Two-sided bounds for a Dirac particle in an inverse square root

In the continuum in two dimensions (ħ = c = 1, unit mass), the radial Dirac equations are G′ + κG/r = (1 + E − V)F and F′ − κF/r = (1 − E + V)G, with V = −1.2/√r. Bound the lowest level above −1 for κ = −1/2, κ = −3/2 and κ = 1/2. Errors are relative to the binding energy 1 − E.

Bounds are rounded outwards (lower ones down, upper ones up); bounds on L may have an extra margin. Errors come from the printed numbers.

Eliminating F shows that Q = ∫[(G′ + κG/r)²/(1 + E − V) + (1 − E + V)G²] dr vanishes on an eigenfunction. Its denominator is positive for E > −1, as V ≤ 0. Completing the square with any guess y(r) for −F/G gives Q ≥ ∫(1 + y²)(L − E)G² dr, where L = V + (1 − y² + y′ − 2κy/r)/(1 + y²). So E ≥ inf L. Since Q falls as E rises, any G with Q < 0 at a trial energy under 1 puts a level below it (Talman's minimax). Averages are taken in G². From a simple start, and with coefficients from convex optimization, each step adds the term that does best and can be rounded and proved in interval arithmetic, with near ties going to the shorter formula. A few of the others, picked by rank, are compared with it, using unrounded and uncertified optima. The tables give L at a few radii, the lower bound's error, and the time to round and prove it. Errors are measured from the middle of a validated node count's interval.

Take κ = −1/2.
1. With y = 0.5, L = V + (0.75 + 0.5/r)/1.25 ≥ −0.31, tightest at r ≈ 0.44.
2. Adding r/(0.5 + r) removes 90% of the error. That gain would be 93% as large with e^(−2r) and 43% with r/√(0.04 + r²). With y = 0.15 + 0.48r/(0.5 + r), y′ + y/r = 0.15/r + 1.92(1 + r)/(1 + 2r)² and L ≥ −0.091, tightest at r ≈ 0.89.
3. Adding r/√(0.25 + r²) removes 60% of the error. That gain would be 79% as large with e^(−0.2r) and 16% with e^(−5r). With y = 0.14 + 0.7r/(0.5 + r) − 0.1486r/√(0.25 + r²), y′ + y/r = 0.14/r + 2.8(1 + r)/(1 + 2r)² − 0.5944(1 + 2r²)/(1 + 4r²)^(3/2) and L ≥ −0.0761, tightest at r ≈ 0.26 and 1.3.
4. Adding r/(4 + r²) removes 44% of the error. That gain would be 91% as large with r/(0.05 + r) and 40% with r/√(0.04 + r²). With y = 0.116 + 0.934r/(0.5 + r) − 0.237r/√(0.25 + r²) − 0.26r/(4 + r²), y′ + y/r = 0.116/r + 3.736(1 + r)/(1 + 2r)² − 0.948(1 + 2r²)/(1 + 4r²)^(3/2) − 2.08/(4 + r²)² and L ≥ −0.0717, tightest at r ≈ 0.42 and 1.3.
A node count gives −0.0661809 < E < −0.0661807.
step | L(0.08) | L(0.37) | L(0.88) | L(1.7) | L(3) | error | time
1 | 1.36 | −0.29 | −0.22 | −0.09 | 0.04 | 23% | 30 ms
2 | −0.068 | −0.063 | −0.090 | −0.067 | −0.015 | 2.3% | 80 ms
3 | −0.0602 | −0.0743 | −0.0729 | −0.0733 | −0.0472 | 0.93% | 0.2 s
4 | −0.0599 | −0.0709 | −0.0704 | −0.0710 | −0.0707 | 0.52% | 0.4 s
G = √r e^(−r) has ⟨V⟩ = −3√2 √π/5 ≈ −1.50397696 and ⟨1²/(0.93383 − V)⟩ ≈ 0.43780586, whose sum is below −1.06617, so E ≤ −0.06617 (0.0010%). The Schrödinger equation gives about −0.0373, rest mass included, which these bounds exclude even without the node count.

Take κ = −3/2.
1. With y = 0.3, L = V + (0.91 + 0.9/r)/1.09 ≥ 0.398, tightest at r ≈ 1.9.
2. Adding 1/(2 + r) removes 96% of the error. That gain would be 96% as large with e^(−0.5r). With y = 0.453 − 0.649/(2 + r), y′ + 3y/r = 1.359/r − 1.298(3 + r)/(r(2 + r)²) and L ≥ 0.4341, tightest at r ≈ 3.2.
3. Adding e^(−0.5r) removes 56% of the error. That gain would be 76% as large with r/(25 + r²). With y = 0.508 − 1.083/(2 + r) + 0.1457e^(−0.5r), y′ + 3y/r = 1.524/r − 2.166(3 + r)/(r(2 + r)²) + 0.07285(6/r − 1)e^(−0.5r) and L ≥ 0.4349, tightest at r ≈ 2.8.
A node count gives 0.4355231 < E < 0.4355232.
step | L(0.6) | L(1.5) | L(2.7) | L(4.3) | L(7) | error | time
1 | 0.662 | 0.406 | 0.410 | 0.448 | 0.499 | 6.6% | 20 ms
2 | 0.4401 | 0.4354 | 0.4343 | 0.4352 | 0.4426 | 0.25% | 60 ms
3 | 0.43537 | 0.43624 | 0.43491 | 0.43537 | 0.43529 | 0.11% | 0.2 s
G = r^(3/2) e^(−0.68r) has ⟨V⟩ = −3√34 √π/40 ≈ −0.7751320 and ⟨0.68²/(1.43597 − V)⟩ ≈ 0.2110998, whose sum is below −0.56403, so E ≤ 0.43597 (0.079%). G = r^1.61 e^(−0.728r) has ⟨V⟩ ≈ −0.77631979 and ⟨(0.11/r − 0.728)²/(1.435599 − V)⟩ ≈ 0.21191805, whose sum is below −0.564401, so E ≤ 0.435599 (0.013%).

Take κ = 1/2.
1. With y = −0.5, L = V + (0.75 + 0.5/r)/1.25 ≥ −0.301, tightest at r ≈ 0.44.
2. Adding 1/√r removes 97% of the error. That gain would be 98% as large with r/(0.5 + r). With y = 0.692 − 1.05/√r, y′ − y/r = −0.692/r + 1.575/r^(3/2) and L ≥ 0.351, tightest at r ≈ 1.3 and ∞.
3. Adding 1/(0.2 + r) removes 91% of the error. That gain would be 99.9% as large with r/(5 + r). With y = 0.678 − 0.96/√r − 0.1268/(0.2 + r), y′ − y/r = −0.678/r + 1.44/r^(3/2) + 0.634(1 + 10r)/(r(1 + 5r)²) and L ≥ 0.369, tightest at r ≈ 0.51 and 2.0.
A node count gives 0.370806 < E < 0.370807.
step | L(0.2) | L(0.96) | L(2) | L(3.5) | L(6) | error | time
1 | −0.083 | −0.208 | −0.049 | 0.073 | 0.177 | 107% | 30 ms
2 | 0.632 | 0.357 | 0.357 | 0.367 | 0.373 | 3.1% | 80 ms
3 | 0.3963 | 0.3696 | 0.3690 | 0.3695 | 0.3705 | 0.29% | 0.2 s
G = r^(3/2) e^(−0.87r) has ⟨V⟩ = −3√174 √π/80 ≈ −0.876760 and ⟨(2/r − 0.87)²/(1.3751 − V)⟩ ≈ 0.251759, whose sum is below −0.6249, so E ≤ 0.3751 (0.68%). G = r^1.23 e^(−0.741r) has ⟨V⟩ ≈ −0.8855543 and ⟨(1.73/r − 0.741)²/(1.37114 − V)⟩ ≈ 0.2566893, whose sum is below −0.62886, so E ≤ 0.37114 (0.053%).

Without the node counts, the best bounds above put E(−3/2) − E(−1/2) between 0.5010 and 0.5073, and E(1/2) − E(−3/2) between −0.0666 and −0.0637, which fixes the sign of this spin–orbit splitting.